Error bounds on the quadrupole moment Θ_zz of difluorine

Difluorine, F₂, has a bond of 1.40 Å along z. Ĥ is the Coulomb Hamiltonian of 12 electrons (6 more are frozen) in 9 orbitals: 2σu² 1πu⁴ 3σg² 1πg⁴ of Hartree–Fock (RHF) in cc-pVTZ, and the span of their 3 most occupied MP2 natural virtuals. Its rounded integrals define a finite-basis problem, not the continuum one. Energies are in mEh, with totals counted from E(RHF) = −198.754 Eh. The Fock levels are 2σu −1494, 1πu −812, 3σg −754, 1πg −662, 3σu 217 and 2πu 1383. Percentages are uncertified weights of vectors in excitations i → a of the RHF determinant (only the largest are listed).

ψ is the lowest of 362 ¹Ag states (in D₂h), and A is the quadrupole moment Θ_zz, ½Σq(3z² − r²) over all charges q, about the centre of nuclear charge (in ea₀²). Operators are projected on these states. Enclose ⟨A⟩ in ψ from the means E, a and standard deviations σ, Δ of Ĥ, A in trial states φ: Ritz vectors in the Hartree–Fock determinant's Krylov spaces. A sharp floor under the second level may be used. Bounds are rounded outwards. Widths are taken from the printed bounds; other table entries, intermediate steps and diagnostics use unrounded values.

As an exception, ratios quoted in the text come from the printed numbers. Bounds on sin θ are rounded up, and the worst-case cos θ down.

The one-electron matrix of A has the rounded eigenvalues −3.45, −2.73, −1.77 (×2), −1.67 (×2), −0.75, 0.002 (×2), and the nuclei and frozen electrons add 22.13. Filling the unrounded ones from either end with 6 pairs gives A₋ = −4 ≤ A ≤ A₊ = 10.5. Shell by shell, RHF gives 22.131 (nuclei and frozen electrons) − 2×2.275 (2σu) − 4×1.231 (1πu) − 2×2.727 (3σg) − 4×1.672 (1πg) ≈ 0.52. The determinant's Δ² = 2×1.34² (2σu → 3σu) + 4×0.813² (1πu → 2πu) ≈ 2.5², and its σ² = 564² is 42% 3σg 1πg → 3σu 2πu, 23% 3σg² → 3σu² and 17% 1πg² → 2πu². The second ¹Ag level (79% 1πg² → 3σu²), rounded down, is β = 402. A verified Cholesky factorization of Ĥ − β plus a rank-one term proves that only ψ lies below it (this step needs the whole matrix, and is not timed below).

Write ψ = φ cos θ + χ sin θ, with χ ⊥ φ. Any admixture of levels above β adds to the spread of φ's energy, so (Temple, Eckart) tan θ ≤ σ/(β − E), which for Krylov 2 is 248.4/(402 + 97.7): at worst, sin θ = 0.446 and cos θ = 0.8950. If B ⪰ 0 has mean b in φ, Cauchy–Schwarz gives ⟨B⟩ ≥ ⟨ψ|B|φ⟩²/b ≥ (b cos θ − Δ sin θ)²/b for a positive bracket (Weinhold). Here a = 0.57 and Δ = 2.362. For B = A + 4 the bracket is 4.57×0.8950 − 2.362×0.446 = 3.04, so ⟨A⟩ ≥ −4 + 3.04²/4.57 ≈ −2.0. For B = 10.5 − A the bracket is 9.93×0.8950 − 2.362×0.446 = 7.83, so ⟨A⟩ ≤ 10.5 − 7.83²/9.93 ≈ 4.4.

The same steps for each trial state, with the milliseconds taken to find it, give:
φ | dimension | ms | E | σ | a | Δ | sin θ ≤ | lower | upper
RHF | 1 | <0.1 | 0.0 | 564 | 0.52 | 2.49 | 0.815 | A₋ | 9.1
Krylov 2 | 2 | 0.2 | −97.7 | 248 | 0.57 | 2.36 | 0.446 | −2.0 | 4.4
Krylov 4 | 4 | 0.3 | −117.7 | 112 | 0.71 | 2.36 | 0.211 | −0.5 | 2.1
Krylov 6 | 6 | 0.4 | −121.0 | 37.7 | 0.78 | 2.38 | 0.0720 | 0.42 | 1.17
Krylov 8 | 8 | 0.5 | −121.3 | 8.60 | 0.79 | 2.38 | 0.0165 | 0.70 | 0.87
Krylov 12 | 12 | 0.7 | −121.3 | 2.23 | 0.788 | 2.38 | 0.00427 | 0.768 | 0.809
Krylov 16 | 16 | 0.9 | −121.3 | 0.325 | 0.7884 | 2.38 | 0.000621 | 0.7854 | 0.7914

The RHF value, 0.51609, is first excluded by Krylov 8, and Krylov 16 proves that correlation in this space raises ⟨A⟩ by 0.2693 to 0.2754 ea₀². ⟨A⟩ is positive, as Krylov 6 is the first to prove. The width at Krylov 16 is 2.2% of 0.272, the distance from RHF's 0.516 to the uncertified true 0.788.

Diagonalization (uncertified) gives E₀ = −121.35 and ⟨A⟩ = 0.78825, and locates the slack. For some of the trial states, the table compares the bound on sin θ that an exact E₀ would allow with the true value, and then shows what the error χ is made of and how much it changes ⟨A⟩:
φ | E − E₀ | Eckart's √((E − E₀)/(β − E₀)) | true sin θ | χ | unsigned cosine of χ and (A − a)φ | linear term, sin 2θ ⟨χ, Aφ⟩ | ⟨A⟩ − a
Krylov 2 | 24 | 0.22 | 0.13 | 84% doubles | 0.33 | 0.20 | 0.22
Krylov 4 | 3.7 | 0.084 | 0.049 | 77% doubles | 0.32 | 0.074 | 0.078
Krylov 6 | 0.39 | 0.028 | 0.015 | 60% doubles | 0.10 | 0.0073 | 0.0075
Krylov 8 | 0.033 | 0.0080 | 0.0060 | 83% doubles | 0.0034 | 9.9×10⁻⁵ | 6.4×10⁻⁵
Krylov 12 | 0.0021 | 0.0020 | 0.0015 | 86% doubles | 0.017 | −0.00013 | −0.00013

At Krylov 4, the bound on sin θ is 4.3 times the truth: it allows for an error only 523 above E₀, while the root-mean-square excitation is 2280.

With Krylov 16's sin θ ≤ 0.000621, other observables are bounded too:
observable | range | RHF | a | Δ | lower | upper
spatial extent, Σr² over the 12 active electrons, about the centre of nuclear charge (in a₀²) | [33.9, 49.4] | 40.0772 | 39.9883 | 2.73 | 39.9849 | 39.9918
inverse-distance sum at F, Σ1/r over the active electrons, with r measured from the F nucleus, averaged over the 2 such atoms (in a₀⁻¹) | [8.74, 11.67] | 10.0399 | 10.0344 | 0.595 | 10.0336 | 10.0352

Varying F–F, with new orbitals, Krylov 16 gives:
F–F | β − E | σ | sin θ ≤ | range | a | Δ | lower | upper
1.20 Å | 948 | 0.0549 | 5.79×10⁻⁵ | [−3.9, 9.5] | 0.21592 | 2.10 | 0.21567 | 0.21616
1.40 Å | 523 | 0.325 | 0.000621 | [−4, 10.5] | 0.7884 | 2.38 | 0.7854 | 0.7914
1.60 Å | 289 | 1.46 | 0.00504 | [−4.2, 11] | 1.219 | 2.58 | 1.192 | 1.245
1.90 Å | 118 | 4.24 | 0.0360 | [−4.5, 11.4] | 1.56 | 2.79 | 1.34 | 1.77
2.20 Å | 52 | 3.65 | 0.0699 | [−4.9, 11.6] | 1.60 | 2.97 | 1.16 | 2.07

So ⟨A⟩ rises at each step up to 1.90 Å.